Casimir inequalities for the spin-(½, 1, ½, ½) Heisenberg chain of linked three-pointed stars

Each cell n ∈ ℤ has spins aₙ, bₙ, cₙ and dₙ of lengths ½, 1, ½ and ½ (ħ = 1), and

H = Σₙ [4 (aₙ·bₙ + bₙ·cₙ + bₙ·dₙ) + 3 dₙ·aₙ₊₁].

Bound the ground-state energy per cell, e, in exact rationals by adding angular momenta.

Bounds and percentage ranges are rounded outwards (lower ends down, upper ends up), but a fraction's decimal after ≈ is rounded to the nearest. The gap and percentages come from the printed bounds.

Averaged over n, let x = ⟨aₙ·bₙ + bₙ·dₙ⟩/2, y = ⟨bₙ·cₙ⟩ and z = ⟨dₙ·aₙ₊₁⟩, so that e = 8x + 4y + 3z. A block here is two groups of spins, with one coupling inside each and one between them. The pairs in a group of total length A add up to [A(A + 1) − Σs(s + 1)]/2, and groups of lengths A ≥ B have a scalar product in [−B(A + 1), AB]. A block's lowest level, averaged over its images under the lattice's symmetries, is a linear inequality on the means, and a linear program combines these.

Single bonds give x ≥ −1, y ≥ −1 and z ≥ −3/4, so e ≥ −8 − 4 − 9/4 = −57/4 = −14.25.

Blocks of three spins:
- a₂·(d₁ + b₂) ≥ −½×(3/2 + 1), so x + z ≥ −5/4 (the last optimum had −7/4).
Then e = 5x + 3(x + z) + 4y ≥ −5 − 15/4 − 4 = −51/4 = −12.75. An optimal point is x = −1, y = −1, z = −1/4.

Blocks of four spins:
- b₁·(a₁ + c₁ + d₁) ≥ −1×(3/2 + 1), so 2x + y ≥ −5/2 (was −3).
Then e = (5/2)(2x + y) + 3(x + z) + (3/2)y ≥ −25/4 − 15/4 − 3/2 = −23/2 = −11.5. An optimal point is x = −3/4, y = −1, z = −1/2. Such blocks of five or six gain nothing in x, y and z alone.

All two-group blocks of up to six among seven consecutive spins (ordered a₁, b₁, c₁, d₁, a₂, …), with 16 unknowns, stay at −23/2.

From above, take products of blocks in which two groups at full length are coupled to their least total spin. The projection theorem gives the moments, and a bond between blocks has their product. Periods of 1 and 2 cells were searched.
- Single spins, repeated every two cells: point a₁, c₁, d₁, b₂ up and b₁, a₂, c₂, d₂ down. Then x = −1/2, y = −1/2 and z = −1/4, so e ≤ −27/4 = −6.75.
- Pairs, repeated every two cells: couple b₁ with c₁ to total spin ½, pointing down, so that ⟨b₁·c₁⟩ = −1, ⟨bᶻ₁⟩ = −2/3 and ⟨cᶻ₁⟩ = 1/6; likewise b₂ with c₂, pointing up; point a₁, d₁ up and a₂, d₂ down. Then x = −1/3, y = −1 and z = −1/4, so e ≤ −89/12 ≈ −7.4167.
- Up to five spins, repeated every two cells: couple a₁ + c₁ + d₁ (spin 3/2) with b₁ to total spin ½, pointing up, so that, for example, ⟨a₁·b₁⟩ = −5/6, ⟨aᶻ₁⟩ = 5/18 and ⟨bᶻ₁⟩ = −1/3; likewise a₂ + c₂ + d₂ with b₂, pointing down. Then x = −5/6, y = −5/6 and z = −25/324, so e ≤ −1105/108 ≈ −10.2315.

Numerically, weighted clusters of 11 spins certify e ≥ −10.757 (0.3 s for the best cluster tried), and a matrix-product state of bond dimension 32 certifies e ≤ −10.654 (2 s). The gap between the rational bounds −23/2 and −1105/108 is 1.27, about 12% of |e| ≈ 10.654. By the numerical bounds, the rational lower bound's own error is 58 to 67% of that gap.

The matrix-product state has x = −0.771, y = −0.898 and z = −0.298 (uncertified). Its excess over −23/2 is the sum of each inequality's slack times its multiplier:

inequality | slack | multiplier | product
2x + y ≥ −5/2 | 0.060 | 5/2 | 0.150
x + z ≥ −5/4 | 0.181 | 3 | 0.543
y ≥ −1 | 0.102 | 3/2 | 0.153

These products, from the rounded means, add up to 0.846.

With coupling J on the z bonds, e = 8x + 4y + Jz. The inequalities above give:

J | optimal x, y, z | e ≥
0 to 8 | −3/4, −1, −1/2 | −10 − (1/2)J
8 to 16 | −1/2, −1, −3/4 | −8 − (3/4)J